An acceptor in a cubic valence band

The Luttinger parameters are γ₁ = 1, γ₂ = 0.2 and γ₃ = 0.1. With spin-3/2 matrices J, in effective atomic units, H = 0.75p² − 0.2Σ_a p_a²J_a² − 0.1Σ_(a<b) p_ap_b(J_aJ_b + J_bJ_a) − 1/r. Enclose E, the lowest level with F_z = L_z + J_z ≡ 3/2 mod 4 and even parity, in the 3D continuum.

Bounds, including intermediate ones, are rounded outwards (lower ones down, upper ones up); even an exact value may get a small safety margin. Gaps and percentages come from the printed numbers.

The bands' inverse masses are 0.6 and 1.4 along [001], and 0.8 and 1.2 along [111]. The kinetic energy is ½p·Gp for a 12×12 matrix G, whose symmetric choice has eigenvalues 0.4228 (×4), 0.9 (×2), 1.277 (×4) and 1.7 (×2). The momenta commute, so 0.2iε_abc J_c can be added to G_ab for free, which makes them 0.6 (×6), 1 (×4) and 2.2 (×2).

The kinetic energy is at least 0.2995p², and the sector's lowest Coulomb level has n = 1, so E ≥ −1/(2·0.599·1²) ≥ −0.8348. From above, the trial function e^(−λr) with nℓ, m, spin = 1s, 0, 3/2 has ⟨H⟩ = 0.5λ² − λ, and λ = 1 gives E ≤ −0.5.

To prove E ≥ ε, show that H − ε has no negative eigenvalue. For a share t of the kinetic energy, write H − ε = [t(p² + λ²)/2 − 1/r] + W. The bracket is diagonal in the Sturmians, which are Coulomb functions with the common exponent λ and ⟨1/r⟩ = 1. Its entries are tλn − 1, with n = radial nodes + ℓ + 1, so only the first few are negative. W is a sum of squares ‖Xψ‖². Projecting each Xψ on a few Sturmians can only lower it, and leaves a finite matrix (Bazley–Fox).

Take t = 0.59, λ = 1.45 and ε = −0.6203, so that W = ½p·(G − 0.59)p + 0.0000625. Drop the last term, which is positive. Let c₁ to c₈ be ψ's coefficients on (nℓ, m, spin) = (1s, 0, 3/2), (2s, 0, 3/2), (3s, 0, 3/2), (3d, 2, −1/2), (3d, 1, 1/2), (3d, 0, 3/2), (3d, −1, −3/2), (3d, −2, −1/2). The bracket is nonnegative on all others, and on these it gives
  −0.1445c₁² + 0.711c₂² + 1.5665c₃² + 1.5665c₄² + 1.5665c₅² + 1.5665c₆² + 1.5665c₇² + 1.5665c₈².
Projected on n ≤ 2, the term in p·(G − t)p adds
  0.2229(c₁ − (√3/3)c₃ + (20√3/41)c₄ − (40√3/123)c₅ + (40√6/123)c₆ + (20√3/123)c₈)²
  + 0.06560(c₄ − 0.5930c₅ + 0.05718c₆ − 0.8086c₈)²
  + 0.2397(c₅ − 0.001153c₆ + 0.2619c₇ + 0.01631c₈)²
  + 0.01057(c₆ + 0.006848c₇ + 0.4056c₈)²
  + 0.09955(c₇ − 0.01058c₈)²
  + 0.01736(c₈)².
The sum has the diagonal 0.0784, 0.711, 1.64, 1.79, 1.90, 1.72, 1.68, 1.65. Eliminating c₈ down to c₁ gives the pivots 1.65, 1.68, 1.72, 1.89, 1.77, 1.63, 0.711, 0.029. With no negative pivots, E ≥ −0.6203.

Now every square is projected on n ≤ N + 1 and ℓ ≤ max ℓ + 1. The upper bound is Rayleigh–Ritz's on n ≤ N, with its own λ, and both are checked in interval arithmetic.
N | max ℓ | functions | λ | t | lower | upper | gap/binding | seconds, given λ
1 | 0 | 1 | 1.4 | 0.59 | −0.589 | −0.500 | 0.16 | 0.1
2 | 1 | 2 | 1.4 | 0.58 | −0.572 | −0.500 | 0.13 | 0.1
3 | 2 | 8 | 1.4 | 0.56 | −0.556 | −0.5403 | 0.029 | 0.1
5 | 4 | 29 | 1.4 | 0.55 | −0.5481 | −0.54317 | 0.0091 | 0.2
7 | 5 | 59 | 1.4 | 0.55 | −0.5457 | −0.54367 | 0.0037 | 0.2
10 | 6 | 156 | 1.4 | 0.55 | −0.54458 | −0.54377 | 0.0015 | 0.3
14 | 7 | 268 | 1.4 | 0.55 | −0.54413 | −0.54380 | 6.1e-4 | 0.6
20 | 8 | 640 | 1.4 | 0.55 | −0.54393 | −0.54380 | 2.4e-4 | 3
The binding energy obeys 0.54380 ≤ −E ≤ 0.54393, and relative gaps use its lower end. The earlier lower bounds fall short of the best upper one by 54% (G's least eigenvalue) and 14% (the worked projection).

Keeping only the lowest angular momenta, at N = 14 and the same λ, with t searched afresh:
max ℓ | its weight in ψ at N = 20 (uncertified) | lower | upper
0 | 0.9614 | −0.5538 | −0.499
2 | 0.0383 | −0.54426 | −0.54329
4 | 2.8e-4 | −0.54413 | −0.54378

The best Ritz function's moments (uncertified), with the first trial's in brackets, are ⟨1/r⟩ ≈ 1.09 (1.00), ⟨r⟩ ≈ 1.40 (1.50), ⟨p²⟩ ≈ 1.28 (1.00), ⟨J_z⟩ ≈ 1.46 (1.50) and ⟨J_z²⟩ ≈ 2.20 (2.25).

Other levels, bounded the same way:
sector | level | lower | upper | level − E ≥ | ≤
F_z ≡ 1/2 mod 4, even | 1 | −0.54403 | −0.54380 | −0.00023 | 0.00013
F_z ≡ 3/2 mod 4, odd | 1 | −0.16965 | −0.16963 | 0.37415 | 0.37430
F_z ≡ 1/2 mod 4, odd | 1 | −0.16965 | −0.16963 | 0.37415 | 0.37430

Varying a factor on γ₂ and γ₃:
factor | binding at least | at most
0.3 | 0.50358 | 0.50378
0.6 | 0.51474 | 0.51494
0.9 | 0.53476 | 0.53498
1 | 0.54380 | 0.54393